Proving Temple's hypothesis for ¹Σ⁺, ³Σ⁺ and ³Π in He₃H⁵⁺ (line with spacings R, 3R/2 and R, R = 1.25 bohr)

Two electrons move in the continuum around fixed nuclei: He(1), He(2), H and He(3) lie on a line in that order, with spacings R, 3R/2 and R, where R = 1.25. In atomic units Ĥ = h₁ + h₂ + 1/r₁₂, with h = −∇²/2 − 2/r_He(1) − 2/r_He(2) − 1/r_H − 2/r_He(3). Energies omit the nuclear repulsion, 2/1.25 + 4/1.25 + 2/1.875 + 2/3.125 + 4/3.125 + 4/4.375 ≈ 8.701. The point group is C∞v, of whose rotations about the z axis only multiples of 45° are used to sort the states. In each of the sectors ¹Σ⁺ (totally symmetric), ³Σ⁺ and ³Π (transforming like x), the levels are E₀ ≤ E₁ ≤ …, with each multiplet counted once. How much repulsion must a bound on E₁ keep for Temple's inequality to bound E₀?

Bounds are rounded outwards (lower ones and ρ down, upper ones up). Gaps and widths come from the printed numbers, and the gaps are rounded up.

For a normalized ψ of K symmetrized correlated Gaussians, λ = ⟨Ĥ⟩ is an upper bound and r = (Ĥ − λ)ψ is the residual. If λ < ρ ≤ E₁, then (Ĥ − E₀)(Ĥ − ρ) ≥ 0, which gives Temple's E₀ ≥ λ − ‖r‖²/(ρ − λ). Even with half its kinetic energy, h is certified to stay above −8.1. So with T the electrons' kinetic energy and any s > 0, Ĥ + c ≥ (T + s)/2 for c = 16.2 + s/2. Dividing the product by Ĥ + c discounts the residual's short wavelengths, and gives the weighted bound E₀ ≥ λ − μ(ρ + c)/(ρ − λ) for a certified μ ≥ 2⟨r|(T + s)⁻¹|r⟩. Both norms are rounded up far enough to cover the rounding of λ.

The states of h below −1.44 are counted by the eigenvalues above 1 of its Birman–Schwinger kernel. Expanding that in 1540 Sturmians, with a bound on the rest, shows that eigenvalue number 19 is at most 0.996, so there are only 18: 8×σ + 4×π + δ. Gaussian orbitals |i⟩ approximate those, and 3×σ + 2×π more, marked °, allow for correlation. Bounds on their residuals prove h ≥ Σ eᵢ|i⟩⟨i| − 1.44(1 − P), where P projects on all 25. These are the main ones used below, with their radius about the centre of charge, their mean inverse distance from each kind of centre (which shows where they sit) and their e:

orbital | √⟨r²⟩ | ⟨1/r_He(1)⟩ | ⟨1/r_He(2)⟩ | ⟨1/r_H⟩ | ⟨1/r_He(3)⟩ | e
1σ | 1.49 | 1.28 | 1.74 | 0.46 | 0.29 | −4.974
2σ | 2.12 | 0.36 | 0.42 | 1.03 | 1.65 | −4.052
3σ | 1.92 | 1.49 | 1.15 | 0.48 | 0.48 | −3.768
4σ | 1.83 | 0.46 | 0.71 | 1.10 | 0.91 | −2.869
1π | 1.9 | 0.60 | 0.75 | 0.47 | 0.32 | −2.595
2π | 2.4 | 0.40 | 0.45 | 0.60 | 0.55 | −2.162
7σ | 3.1 | 0.50 | 0.50 | 0.46 | 0.43 | −1.707
3π | 2.8 | 0.46 | 0.46 | 0.43 | 0.43 | −1.694
4π | 3.4 | 0.35 | 0.41 | 0.33 | 0.28 | −1.479
5π° | 2.7 | 0.52 | 0.50 | 0.58 | 0.53 | −1.146
11σ° | 2.4 | 0.65 | 1.46 | 0.51 | 0.39 | −0.591

Without repulsion a configuration has its bare energy, the sum of its e. A state with an electron outside P is only known to lie above −4.974 − 1.44 = −6.414, a ceiling on every bound from these orbitals. Bazley's projection restores part of the repulsion: by Cauchy–Schwarz, 1/r₁₂ is at least the operator that is (Q r₁₂ Q)⁻¹ on a set Q of configurations and 0 elsewhere, so that replacement lowers every level. A bound is set either by an eigenvalue of the matrix inside Q or by something left outside. Q starts from the lowest two configurations. Each later step adds the lowest one outside if that holds the bound down, and otherwise the one that gains most at that step. The first few give a certificate: with their bare energies D on a diagonal and a rounded matrix M ≥ Q r₁₂ Q, completing squares in D + M⁻¹ − x leaves as many negative ones as there are eigenvalues below x. That is done with the exact M⁻¹ and shown rounded, without terms under 0.0005, and rounding M and x can leave it a little below the table's row for the same configurations. The conclusions use each table's last row, and not these short certificates. Each table also shows how far below λ the two bounds on E₀ fall with that ρ, rounded up.

¹Σ⁺ has 11·12/2 (σ⊗σ) + 6·7/2 (π⊗π) + 1·2/2 (δ⊗δ) = 88 configurations. With K = 256 (61 s), λ = −8.87384, ‖r‖² = 0.230, s = 2, c = 17.2 and μ = 2.43×10⁻⁵.

added to Q | its bare energy | ρ set by | ρ | ρ − λ | Temple gap | weighted gap
nothing |  | 1σ 2σ | −9.026 | −0.15216 | no bound | no bound
(1σ)² | −4.974 − 4.974 = −9.948 | 1σ 2σ | −9.026 | −0.15216 | no bound | no bound
1σ 2σ | −4.974 − 4.052 = −9.026 | 1σ 3σ | −8.742 | 0.13184 | 1.75 | 0.00156
1σ 3σ | −4.974 − 3.768 = −8.742 | Q's matrix | −8.702 | 0.17184 | 1.34 | 0.00121
1σ 4σ | −4.974 − 2.869 = −7.843 | Q's matrix | −8.695 | 0.17884 | 1.29 | 0.00116
2σ 3σ | −4.052 − 3.768 = −7.820 | Q's matrix | −8.691 | 0.18284 | 1.26 | 0.00114
(3σ)² | −3.768 − 3.768 = −7.536 | Q's matrix | −8.689 | 0.18484 | 1.25 | 0.00112
all 88 |  | Q's matrix | −8.682 | 0.19184 | 1.20 | 0.00108

In this order it takes two configurations to lift ρ above λ. For the first three, with x = −8.702:

rows of M | rows of M⁻¹, to four decimals | diagonal of D + M⁻¹ − x
1.123  −0.109  0.084 | 0.8960  0.0214  −0.0460 | −0.3500
−0.109  3.098  −0.682 | 0.0214  0.3648  0.1872 | 0.0408
0.084  −0.682  1.319 | −0.0460  0.1872  0.8579 | 0.8179

The quadratic form is about 0.818(v₃ − 0.056v₁ + 0.229v₂)² − 0.353(v₁ − 0.091v₂)² + 0.0008v₂². Outside Q nothing is below (2σ)² at −8.104, so E₁ ≥ −8.702.

³Σ⁺ has 11·10/2 (σ⊗σ) + 6·5/2 (π⊗π) = 70 configurations. With K = 256 (56 s), λ = −8.682973, ‖r‖² = 0.206, s = 5, c = 18.7 and μ = 1.46×10⁻⁵.

added to Q | its bare energy | ρ set by | ρ | ρ − λ | Temple gap | weighted gap
nothing |  | 1σ 3σ | −8.742 | −0.059027 | no bound | no bound
1σ 2σ | −4.974 − 4.052 = −9.026 | Q's matrix | −8.712 | −0.029027 | no bound | no bound
1σ 3σ | −4.974 − 3.768 = −8.742 | Q's matrix | −8.150 | 0.532973 | 0.387 | 0.000290
3σ 4σ | −3.768 − 2.869 = −6.637 | Q's matrix | −8.142 | 0.540973 | 0.381 | 0.000285
1σ 4σ | −4.974 − 2.869 = −7.843 | Q's matrix | −8.138 | 0.544973 | 0.379 | 0.000283
3σ 7σ | −3.768 − 1.707 = −5.475 | Q's matrix | −8.134 | 0.548973 | 0.376 | 0.000282
3σ 11σ° | −3.768 − 0.591 = −4.359 | Q's matrix | −8.132 | 0.550973 | 0.374 | 0.000281
all 70 |  | Q's matrix | −8.110 | 0.572973 | 0.360 | 0.000270

In this order it takes two configurations to lift ρ above λ. For the first three, with x = −8.143:

rows of M | rows of M⁻¹, to four decimals | diagonal of D + M⁻¹ − x
3.181  −0.498  −0.053 | 0.3291  0.0928  0.0146 | −0.5539
−0.498  1.810  −0.275 | 0.0928  0.5866  0.0566 | −0.0124
−0.053  −0.275  2.939 | 0.0146  0.0566  0.3458 | 1.8518

The quadratic form is about 1.852(v₃ + 0.008v₁ + 0.031v₂)² − 0.554(v₁ − 0.167v₂)² + 0.0013v₂². Outside Q nothing is below 1σ 4σ at −7.843, so E₁ ≥ −8.143, against the table's −8.142.

³Π has 11·6 (σ⊗π) + 6·1 (π⊗δ) = 72 configurations. With K = 256 (100 s), λ = −7.00170, ‖r‖² = 0.193, s = 5, c = 18.7 and μ = 5.22×10⁻⁵. This ψ also reaches ³Φ, which Bazley's bound puts above −6.414.

added to Q | its bare energy | ρ set by | ρ | ρ − λ | Temple gap | weighted gap
nothing |  | 1σ 2π | −7.136 | −0.13430 | no bound | no bound
1σ 1π | −4.974 − 2.595 = −7.569 | Q's matrix | −7.051 | −0.04930 | no bound | no bound
1σ 2π | −4.974 − 2.162 = −7.136 | Q's matrix | −6.764 | 0.23770 | 0.812 | 0.00263
1σ 5π° | −4.974 − 1.146 = −6.120 | Q's matrix | −6.757 | 0.24470 | 0.789 | 0.00255
1σ 3π | −4.974 − 1.694 = −6.668 | Q's matrix | −6.754 | 0.24770 | 0.780 | 0.00252
3σ 3π | −3.768 − 1.694 = −5.462 | Q's matrix | −6.752 | 0.24970 | 0.773 | 0.00250
1σ 4π | −4.974 − 1.479 = −6.453 | Q's matrix | −6.750 | 0.25170 | 0.767 | 0.00248
all 72 |  | Q's matrix | −6.740 | 0.26170 | 0.738 | 0.00239

In this order it takes two configurations to lift ρ above λ. For the first three, with x = −6.758:

rows of M | rows of M⁻¹, to four decimals | diagonal of D + M⁻¹ − x
1.929  −0.390  −0.078 | 0.5348  0.0758  0.0263 | −0.2762
−0.390  2.908  −0.451 | 0.0758  0.3632  0.0589 | −0.0148
−0.078  −0.451  2.882 | 0.0263  0.0589  0.3569 | 0.9949

The quadratic form is about 0.995(v₃ + 0.026v₁ + 0.059v₂)² − 0.277(v₁ − 0.268v₂)² + 0.0016v₂². Outside Q nothing is below 1σ 3π at −6.668, so E₁ ≥ −6.758, against the table's −6.757.

Below, E₀ is enclosed by λ and the smallest gap. Separate Ritz calculations bound E₁ from above. The width of E₀'s enclosure is given relative to the ionization energy (the ion's ground energy, from a separate trial function, less this level's upper bound: −4.967 + 8.873 = 3.906 for ¹Σ⁺, −4.967 + 8.682 = 3.715 for ³Σ⁺, −4.967 + 7.001 = 2.034 for ³Π).

sector | leading configurations of E₀ → E₁ (uncertified) | E₀ | width | E₁ | E₁ − E₀
¹Σ⁺ | (1σ)² (89%) → 1σ 2σ (88%) | [−8.87492, −8.87384] | 0.028% | [−8.682, −8.658] | [0.191, 0.217]
³Σ⁺ | 1σ 2σ (96%) → 1σ 3σ (95%) | [−8.683243, −8.682973] | 0.0073% | [−8.11, −8.066] | [0.572, 0.618]
³Π | 1σ 1π (88%) → 1σ 2π (86%) | [−7.00409, −7.00170] | 0.12% | [−6.74, −6.706] | [0.261, 0.299]

The lowest triplet is ³Σ⁺, as the same methods give ³Π ≥ −7.00409 and at least −6.414 in every other sector.